Uncertainty principles compared for a Coulomb-plus-linear potential in five dimensions

(a) A particle in five dimensions has H = −∇² + V with V = 2r − 1/r (ħ²/2m = 1). E₀ is its lowest energy. Find which inequalities for the kinetic energy T bound E₀, and how well.
(b) E₀ is its lowest energy with angular momentum ℓ = 1. The rest is as in (a).
(c) E₀ is its lowest energy with angular momentum ℓ = 3. The rest is as in (a).

Bounds are rounded outwards (lower ones down, upper ones up). Gaps and percentages come from the rounded numbers as printed.

(a) The ground state has no node, so work among radial states. Here ∇²ψ = ψ″ + 4ψ′/r, with weight r⁴.

The radial field r^q has divergence (q + 4)r^(q − 1), so Cauchy–Schwarz gives 4T⟨r^(2q)⟩ ≥ (q + 4)²⟨r^(q − 1)⟩². The power means ⟨r^k⟩^(1/k) grow with k.

Hardy, q = −1. T ≥ (9/4)⟨1/r²⟩, so H ≥ U = 2r − 1/r + 9/(4r²), and
  r²(U − 25/8) = 2r³ − 25r²/8 − r + 9/4 = (r − 7/6)²(2r + 13/15) + (27/40)(r − 34/27)² ≥ 0
gives E₀ ≥ 25/8 = 3.125.

Coulomb, q = 0. With s = 1/⟨1/r⟩, T ≥ 4/s², while ⟨r⟩ ≥ s and ⟨1/r⟩ = 1/s. So ⟨H⟩ ≥ F = 2s − 1/s + 4/s², and
  s²(F − 41/10) = 2s³ − 41s²/10 − s + 4 = (s − 3/2)²(2s + 3/2) + (2/5)(s − 5/4)² ≥ 0
gives E₀ ≥ 41/10 = 4.1.

Heisenberg, q = 1. With s = √⟨r²⟩, T ≥ 25/(4s²). But ⟨r⟩ ≤ s and ⟨1/r⟩ ≥ 1/s point the wrong way for 2r and −1/r, so the minimum of 2s − 1/s + 25/(4s²), about 4.969, is not shown to be a bound. Numerically it lies above E₀.

Sharing T. A share α holds off the attraction, as αT − ⟨1/r⟩ ≥ −1/(16α) by q = 0, and the rest uses q = 1/2, with s = ⟨r⟩ and T ≥ 81/(16s²). The best share is near 0.18. For α = 1/6 the rest is at least F = 2s + 135/(32s²), and
  s²(F − 29/6) = 2s³ − 29s²/6 + 135/32 = 2s(s − 5/3)² + (11/6)(s − 50/33)² + 95/9504 ≥ 0
gives E₀ ≥ −3/8 + 29/6 = 107/24 > 4.458.

Upper bound. The mean energy of any trial state is at least E₀. The state ψ = e^(−a²r²/2) has ⟨rⁿ⁺²⟩/⟨rⁿ⟩ = (n + 5)/(2a²) and ⟨r⟩ = 8/(3√π·a), and kinetic energy 5a²/2. So ⟨H⟩ = 5a²/2 + 16/(3√π·a) − 4a/(3√π), which has a minimum near a = 0.898, and a = 7/8 gives E₀ ≤ 245/128 + 128/(21√π) − 7/(6√π) < 4.695.

So 4.458 ≤ E₀ ≤ 4.695, a gap of 12% of the kinetic energy (2.02). Numerically (uncertified) E₀ ≈ 4.6672. On the same scale the lower bounds 3.125, 4.100 and 4.458 miss it by 76%, 28% and 10%, and the upper by 1.4%.

(b) Writing ψ = rYf(r), with Y a spherical harmonic, makes f a radial function in 7 dimensions, with ∇²f = f″ + 6f′/r and weight r⁶.

The radial field r^q has divergence (q + 6)r^(q − 1), so Cauchy–Schwarz gives 4T⟨r^(2q)⟩ ≥ (q + 6)²⟨r^(q − 1)⟩².

Hardy, q = −1. T ≥ (25/4)⟨1/r²⟩, so H ≥ U = 2r − 1/r + 25/(4r²), and
  r²(U − 139/28) = 2r³ − 139r²/28 − r + 25/4 = (r − 7/4)²(2r + 57/28) + 1/64 ≥ 0
gives E₀ ≥ 139/28 > 4.964.

Coulomb, q = 0. With s = 1/⟨1/r⟩, T ≥ 9/s², while ⟨r⟩ ≥ s and ⟨1/r⟩ = 1/s. So ⟨H⟩ ≥ F = 2s − 1/s + 9/s², and
  s²(F − 23/4) = 2s³ − 23s²/4 − s + 9 = (s − 2)²(2s + 9/4) ≥ 0
gives E₀ ≥ 23/4 = 5.75.

Heisenberg, q = 1. With s = √⟨r²⟩, T ≥ 49/(4s²). But ⟨r⟩ ≤ s and ⟨1/r⟩ ≥ 1/s point the wrong way for 2r and −1/r, so the minimum of 2s − 1/s + 49/(4s²), about 6.475, is not shown to be a bound. Numerically it lies above E₀.

Sharing T. A share α holds off the attraction, as αT − ⟨1/r⟩ ≥ −1/(36α) by q = 0, and the rest uses q = 1/2, with s = ⟨r⟩ and T ≥ 169/(16s²). The best share is near 0.11. For α = 1/8 the rest is at least F = 2s + 1183/(128s²), and
  s²(F − 1259/200) = 2s³ − 1259s²/200 + 1183/128 = (s − 21/10)²(2s + 613/296) + (63/1850)(s − 43/24)² ≥ 0
gives E₀ ≥ −2/9 + 1259/200 = 10931/1800 > 6.072.

Upper bound. The state f = e^(−a²r²/2) has ⟨rⁿ⁺²⟩/⟨rⁿ⟩ = (n + 7)/(2a²) and ⟨r⟩ = 16/(5√π·a), and kinetic energy 7a²/2. So ⟨H⟩ = 7a²/2 + 32/(5√π·a) − 16a/(15√π), which has a minimum near a = 0.832, and a = 5/6 gives E₀ ≤ 175/72 + 192/(25√π) − 8/(9√π) < 6.263.

A more flexible state does better. Take f = (1 − r/6)φ with φ = r^(3/2) e^(−2r), so that f′/φ = r/3 − 29/12 + 3/(2r). Averaging over the normalized φ², ⟨rⁿ⁺¹⟩/⟨rⁿ⟩ = (n + 10)/4, so ⟨1/r²⟩ = 2/9, ⟨1/r⟩ = 4/9, ⟨r⟩ = 5/2, ⟨r²⟩ = 55/8 and ⟨r³⟩ = 165/8. Then
  norm = ⟨r²/36 − r/3 + 1⟩ = 55/288 − 5/6 + 1 = 103/288
  kinetic = ⟨r²/9 − 29r/18 + 985/144 − 29/(4r) + 9/(4r²)⟩ = 55/72 − 145/36 + 985/144 − 29/9 + 1/2 = 41/48
  potential = ⟨r³/18 − 2r²/3 + 71r/36 + 1/3 − 1/r⟩ = 55/48 − 55/12 + 355/72 + 1/3 − 4/9 = 199/144
and E₀ ≤ (41/48 + 199/144)/(103/288) = 644/103 < 6.253.

So 6.072 ≤ E₀ ≤ 6.253, a gap of 7.5% of the kinetic energy (2.42). Numerically (uncertified) E₀ ≈ 6.2453. On the same scale the lower bounds 4.964, 5.750 and 6.072 miss it by 53%, 20% and 7.2%, and the upper bounds 6.263 and 6.253 by 0.73% and 0.32%.

(c) Writing ψ = r³Yf(r), with Y a spherical harmonic, makes f a radial function in 11 dimensions, with ∇²f = f″ + 10f′/r and weight r¹⁰.

The radial field r^q has divergence (q + 10)r^(q − 1), so Cauchy–Schwarz gives 4T⟨r^(2q)⟩ ≥ (q + 10)²⟨r^(q − 1)⟩².

Hardy, q = −1. T ≥ (81/4)⟨1/r²⟩, so H ≥ U = 2r − 1/r + 81/(4r²), and
  r²(U − 39/5) = 2r³ − 39r²/5 − r + 81/4 = (r − 8/3)²(2r + 196/69) + (3/115)(r − 25/18)² ≥ 0
gives E₀ ≥ 39/5 = 7.8.

Coulomb, q = 0. With s = 1/⟨1/r⟩, T ≥ 25/s², while ⟨r⟩ ≥ s and ⟨1/r⟩ = 1/s. So ⟨H⟩ ≥ F = 2s − 1/s + 25/s², and
  s²(F − 337/40) = 2s³ − 337s²/40 − s + 25 = (s − 23/8)²(2s + 795/296) + (72/185)(s − 515/192)² ≥ 0
gives E₀ ≥ 337/40 = 8.425.

Heisenberg, q = 1. With s = √⟨r²⟩, T ≥ 121/(4s²). But ⟨r⟩ ≤ s and ⟨1/r⟩ ≥ 1/s point the wrong way for 2r and −1/r, so the minimum of 2s − 1/s + 121/(4s²), about 9.024, is not shown to be a bound. Numerically it lies above E₀.

Sharing T. A share α holds off the attraction, as αT − ⟨1/r⟩ ≥ −1/(100α) by q = 0, and the rest uses q = 1/2, with s = ⟨r⟩ and T ≥ 441/(16s²). The best share is near 0.056. For α = 1/20 the rest is at least F = 2s + 8379/(320s²), and
  s²(F − 89/10) = 2s³ − 89s²/10 + 8379/320 = (s − 3)²(2s + 61/30) + (16/15)(s − 87/32)² ≥ 0
gives E₀ ≥ −1/5 + 89/10 = 87/10 = 8.7.

Upper bound. The state f = e^(−a²r²/2) has ⟨rⁿ⁺²⟩/⟨rⁿ⟩ = (n + 11)/(2a²) and ⟨r⟩ = 256/(63√π·a), and kinetic energy 11a²/2. So ⟨H⟩ = 11a²/2 + 512/(63√π·a) − 256a/(315√π), which has a minimum near a = 0.761, and a = 3/4 gives E₀ ≤ 99/32 + 2048/(189√π) − 64/(105√π) < 8.864.

So 8.700 ≤ E₀ ≤ 8.864, a gap of 5.2% of the kinetic energy (3.18). Numerically (uncertified) E₀ ≈ 8.8494. On the same scale the lower bounds 7.800, 8.425 and 8.700 miss it by 33%, 13% and 4.7%, and the upper by 0.46%.